Quantum energy of scalar vibrations on a two-dimensional net with coordination 3 and 4 at T = 1/10

The infinite net has sites A to E in each cell (r₁,r₂). The bonds are A–B, A–C(1,0), A–D(0,−1), B–C, B–D, B–E(0,−1), C–D(−1,0), C–E, D–E and their translates, where a bare letter means cell 0. Each site has one displacement u, with mass 2 on A, E and 1 on B, C, D. Bonds have energy ½κ(u − u′)², with κ = 1 on every bond. With ħ and Boltzmann's constant 1, bound W, the excess of the quantum over the classical mean energy per mode.

Bounds are rounded outwards (lower ones down, upper ones up), and the gaps between them come from the printed numbers.

W is the mean of g = T(y coth y − 1), y = 5√x, over the eigenvalues x = ω² of D, the matrix of force constants with each row divided by the mass of its site. As a sum of 2Tx/(x + ν²) over Matsubara frequencies ν, g(x) has derivatives of alternating sign. The absolute entries of D map the site weights (1, 2, 2, 2, 1) to (9/2, 14, 14, 14, 9/2), at most 7 times as much, so x ≤ 7.

Each of the two sites A and E has three springs to mass 1, so Dᵢᵢ = 3/2 and (D²)ᵢᵢ = (3/2)² + 3×1/2 = 15/4.
Each of the three sites B, C and D has two springs to mass 2 and two springs to mass 1, so Dᵢᵢ = 4 and (D²)ᵢᵢ = 4² + 2×1/2 + 2×1 = 19.

For k = 0, 1, …, the moments mₖ = ⟨xᵏ⟩ begin 1, 3, 129/10, 1281/20, 13673/40, 30481/16, 1748181/160, 20457193/320. The means of (7 − x)xᵏ begin 4, 81/10, 105/4, 4261/40, 39017/80, 385489/160.

A Gauss, Radau or Lobatto rule replaces the spectrum by a few weighted nodes with the same moments up to order K, fixing none, one or both ends of x's range as nodes. The others are the roots of a polynomial that is orthogonal under the weight which vanishes at those ends. The rule integrates a Hermite interpolant of g, whose remainder has one sign, so rules with a node at 0 give lower bounds and the others upper bounds.
K = 1: Lobatto gives (4/7) g(0) + (3/7) g(7), so W ≥ 0.524.
   Gauss gives g(3), so W ≤ 0.767.
K = 2: Radau gives (13/43) g(0) + (30/43) g(43/10), so W ≥ 0.653.
   Radau gives (160/199) g(81/40) + (39/199) g(7) ≈ 0.492 + 0.240, so W ≤ 0.732.
K = 3: Lobatto gives 0.21437 g(0) + 0.66487 g(175/54) + (858/7105) g(7) ≈ 0 + 0.5320 + 0.1477, so W ≥ 0.679.
   Gauss, from the roots of 10x² − 65x + 66, gives 0.5628 g((65 − √1585)/20) + 0.4372 g((65 + √1585)/20) ≈ 0.260 + 0.457, so W ≤ 0.717.
K = 4: Radau, from the roots of 858x² − 6641x + 10238, gives 0.1351 g(0) + 0.5319 g(2.125) + 0.3330 g(5.615) ≈ 0 + 0.3345 + 0.3612, so W ≥ 0.695.
   Radau, from the roots of 7878x² − 42695x + 34758, gives 0.4665 g(0.9978) + 0.4654 g(4.422) + 0.06807 g(7) ≈ 0.1864 + 0.4428 + 0.0832, so W ≤ 0.713.
K = 5: Lobatto, from the roots of 69516x² − 461676x + 581951, gives 0.1014 g(0) + 0.47322 g(1.6912) + 0.37956 g(4.9501) + 0.045837 g(7) ≈ 0 + 0.26038 + 0.38428 + 0.05605, so W ≥ 0.7007.
   Gauss, from the roots of 82992x³ − 826254x² + 2185567x − 1213662, gives 0.3601 g(0.7539) + 0.4009 g(3.270) + 0.23895 g(5.9320) ≈ 0.1204 + 0.3224 + 0.2671, so W ≤ 0.7099.
K = 6: Radau, from the roots of 2427324x³ − 26724588x² + 83726349x − 66026689, gives 0.06247 g(0) + 0.3849 g(1.195) + 0.35115 g(3.7595) + 0.20146 g(6.0556) ≈ 0 + 0.1719 + 0.3053 + 0.2277, so W ≥ 0.7049.
   Radau, from the roots of 8260468x³ − 74409016x² + 175097643x − 86250148, gives 0.3189 g(0.6683) + 0.37487 g(2.8419) + 0.280995 g(5.49765) + 0.02525 g(7) ≈ 0.09853 + 0.27849 + 0.30133 + 0.03088, so W ≤ 0.7093.

Gaps are relative to the last row's midpoint, W ≈ 0.708, and some odd K are skipped.
K | W ≥ | W ≤ | gap/W
6 | 0.7049 | 0.7093 | 0.62%
7 | 0.7059 | 0.7085 | 0.37%
8 | 0.7066 | 0.7082 | 0.23%
10 | 0.70718 | 0.70773 | 0.078%
12 | 0.70741 | 0.70761 | 0.028%
14 | 0.707468 | 0.707542 | 0.010%
16 | 0.707493 | 0.707521 | 0.0040%
18 | 0.7075042 | 0.7075141 | 0.0014%
20 | 0.7075069 | 0.7075107 | 0.00054%
These rules and 20 exact moments took 0.2 s. The Wigner–Kirkwood series begins 5/2 − 215/12 + 7625/36 − 8545625/3024 ≈ −2630, with growing terms. Over a range of T, K = 8 gives:
T | W ≥ | W ≤
2/5 | 0.459386 | 0.459388
1/5 | 0.61331 | 0.61343
1/10 | 0.7066 | 0.7082
1/20 | 0.7546 | 0.7580
1/40 | 0.7786 | 0.7830

Taking diagonal elements on E alone, with moments 1, 3/2, 15/4, 111/8, 1035/16, 10883/32, …, bounds its kinetic energy per coordinate: 0.2859240 ≤ ⟨p²/2m⟩ ≤ 0.2859260, where classically it is 1/20.